Is there a complete gap above band 4 of a body-centred tetragonal lattice with space group I4cm?

An atom in the infinite continuum has H = −∇² + V with

V = −2.5 sin 2z + 4 (sin 2x sin y cos z − sin x sin 2y cos z).

The coordinates are the phases bᵢ·r of the conventional cell's reciprocal basis, so ∇² = ∂x² + ∂y² + 0.75∂z², with energies in units of ħ²b₁²/2m. Reciprocal vectors G = (h, j, l) have integer entries with h + j + l even, and |G|² = h² + j² + 0.75l². Bound Δ = min E₅(k) − max E₄(k), over the whole Brillouin zone of the primitive cell.

Bounds are rounded outwards (lower ones down, upper ones up), and squared distances are rounded up. Percentages and bounds on Δ come from the printed numbers, unless marked “before rounding” or “by slope”.

Term by term V ≥ −(2.5×1 + 4×2) = −10.5, and subdividing the cell proves V ≥ v = −7.52.

Symmetry and time reversal leave 1/16 of the zone, a polyhedron with corners Γ = (0, 0, 0), (1/2, 1/2, 0), (1/2, 1/2, 1/2), (0, 0, 1), (7/8, 0, 0), (1/8, 0, 1), (7/8, 1/8, 0) and (1/8, 1/8, 1), where |k|² ≤ 25/32. Plane waves up to a cutoff give upper bounds. On the rest H(k) ≥ d(G) = (|G| − |k|max)² − 7.52. If every d exceeds 0.6, subtracting Σ V|G⟩⟨G|V/(d − 0.6) over them (Schur) gives a lower matrix, whose levels below 0.6 are lower bounds at every k. Where a coarse search puts the edges, the two matrices give:

G² up to | waves | least d | E₄ at (7/16, 0, 0) | E₅ at (0, 0, 1)
5 | 27 | (√5.75 − 0.884)² − 7.52 ≈ −5.2 | ≤ −0.32, no lower bound | ≤ 0.55, no lower bound
8 | 63 | (√9.75 − 0.884)² − 7.52 ≈ −2.5 | ≤ −0.75, no lower bound | ≤ 0.18, no lower bound
14 | 145 | (√15.75 − 0.884)² − 7.52 ≈ 2.0 | [−1.42, −1.05] | [0.009, 0.066]
23.75 | 305 | (√25.75 − 0.884)² − 7.52 ≈ 10.0 | [−1.1163, −1.1069] | [0.0441, 0.0478]
32 | 471 | (√34 − 0.884)² − 7.52 ≈ 17.0 | [−1.1116, −1.1101] | [0.04610, 0.04646]

With 471 waves, the symmetry points and corners show that Δ ≤ 0.05 + 1.12 = 1.17:

k | levels for V = 0 | lower bands, roughly | E₄ | E₅
Γ | 0, 7/4 (×8) | −1.7, −1.2, −1.1 | [−1.12, −1.11] | [0.17, 0.18]
(1/2, 0, 1/2) | 7/16 (×2), 23/16 (×4) | −1.5, −1.5, −1.1 | [−1.13, −1.12] | [0.38, 0.39]
(1/2, 1/2, 0) | 1/2 (×2), 5/4 (×4) | −1.4, −1.3, −1.3 | [−1.20, −1.19] | [0.50, 0.51]
(1/2, 1/2, 1/2) | 11/16 (×4), 35/16 (×4) | −1.4, −1.4, −1.2 | [−1.23, −1.22] | [0.51, 0.52]
(0, 0, 1) | 3/4 (×2), 1 (×4) | −1.6, −1.2, −1.2 | [−1.17, −1.16] | [0.04, 0.05]
(7/8, 0, 0) | 0.77 (×3), 1.02 (×2) | −1.5, −1.3, −1.2 | [−1.15, −1.14] | [0.07, 0.08]
(7/8, 1/8, 0) | 25/32 (×4), 41/32 (×2) | −1.5, −1.3, −1.2 | [−1.13, −1.12] | [0.10, 0.11]

In between, use that H(k) − |k|² is affine in k. Cut the domain into five cells and freeze the four lowest states of each centre. Their top Ritz value is at least E₄ and convex in k, so the corners prove E₄ ≤ −0.60:

corners | top Ritz value there
Γ, (0, 0, 1), (1/8, 0, 1), (1/8, 1/8, 1) | −0.68, −1.11, −1.09, −1.06
Γ, (1/2, 1/2, 0), (1/2, 1/2, 1/2), (7/8, 1/8, 0) | −0.60, −1.13, −1.05, −0.80
Γ, (1/2, 1/2, 1/2), (1/8, 0, 1), (1/8, 1/8, 1) | −0.72, −0.83, −0.99, −1.01
Γ, (1/2, 1/2, 1/2), (7/8, 0, 0), (1/8, 0, 1) | −0.77, −0.99, −0.64, −0.69
Γ, (1/2, 1/2, 1/2), (7/8, 0, 0), (7/8, 1/8, 0) | −0.62, −0.92, −0.92, −0.96

For E₅, cut the domain afresh, and in each cell add to the lower matrix a large multiple of the projector on the centre's four lowest states. That has rank four, so the least eigenvalue μ is still at most E₅. For any point c, μ − |k − c|² is concave in k, so its least value at the corners bounds the whole cell. With rounded entries this gives E₅ ≥ −0.34:

corners | μ there | c | squared distance to c | least difference
Γ, (0, 0, 1), (1/8, 0, 1), (1/8, 1/8, 1) | 0.16, 0.04, 0.06, 0.08 | (0, 0, 0.58) | 0.26, 0.14, 0.15, 0.17 | −0.10
Γ, (1/2, 1/2, 0), (1/2, 1/2, 1/2), (7/8, 1/8, 0) | 0.00, 0.48, 0.48, 0.02 | (0.43, 0.06, 0) | 0.19, 0.20, 0.39, 0.21 | −0.19
Γ, (1/2, 1/2, 1/2), (1/8, 0, 1), (1/8, 1/8, 1) | 0.10, 0.31, 0.04, 0.09 | (0.07, 0, 0.54) | 0.23, 0.44, 0.17, 0.18 | −0.13
Γ, (1/2, 1/2, 1/2), (7/8, 0, 0), (1/8, 0, 1) | 0.05, 0.40, −0.03, 0.02 | (0.48, 0, 0.45) | 0.39, 0.26, 0.31, 0.36 | −0.34
Γ, (1/2, 1/2, 1/2), (7/8, 0, 0), (7/8, 1/8, 0) | 0.00, 0.41, 0.00, 0.04 | (0.44, 0, 0) | 0.20, 0.45, 0.19, 0.21 | −0.20

Conversely, E₄ ≥ −1.1067 at (1/8, 1/8, 0), found by the bisection below, and E₅ ≤ 0.04646 at (0, 0, 1), so Δ ≤ 1.15316. The slack is the distance to that, as a share of its size. Now bisect the worst cell repeatedly, each half keeping its parent's bound if that is better. Here the corner values and distances aren't rounded. For comparison, the last column uses only that √(E + 7.52) has slope at most 1 in k, with at least as many cells.

cells | max E₄ ≤ | min E₅ ≥ | Δ ≥ | slack | time | Δ ≥, by slope
5 + 5 | −0.60 | −0.33 | 0.27 | 77% | 3.2 s | −5.68
8 + 8 | −0.68 | −0.19 | 0.49 | 58% | 6.4 s | −4.88
40 + 40 | −0.96 | 0.03 | 0.99 | 14% | 38 s | −2.30
200 + 200 | −1.065 | 0.046 | 1.111 | 3.7% | 180 s | −0.73
800 + 200 | −1.0976 | 0.0461 | 1.1437 | 0.82% | 280 s | 0.12

So 1.1437 ≤ Δ ≤ 1.15316, and the gap is complete. Before rounding, the cutoff's uncertainty in the two levels behind the upper bound makes up 14% of this interval. The cells that could still hold the edges are too spread out to locate them.

The same proof at other depths gives:

V scaled by | max E₄ | min E₅ | Δ
0.25 | [1.32, 1.38] | [0.92, 0.93] | [−0.46, −0.39]
0.5 | [0.64, 0.70] | [0.72, 0.74] | [0.02, 0.10]
0.75 | [−0.18, −0.13] | [0.42, 0.43] | [0.55, 0.61]
1 | [−1.1067, −1.0976] | [0.0461, 0.04646] | [1.1437, 1.15316]

The gap opens between 0.25 and 0.5 times this depth.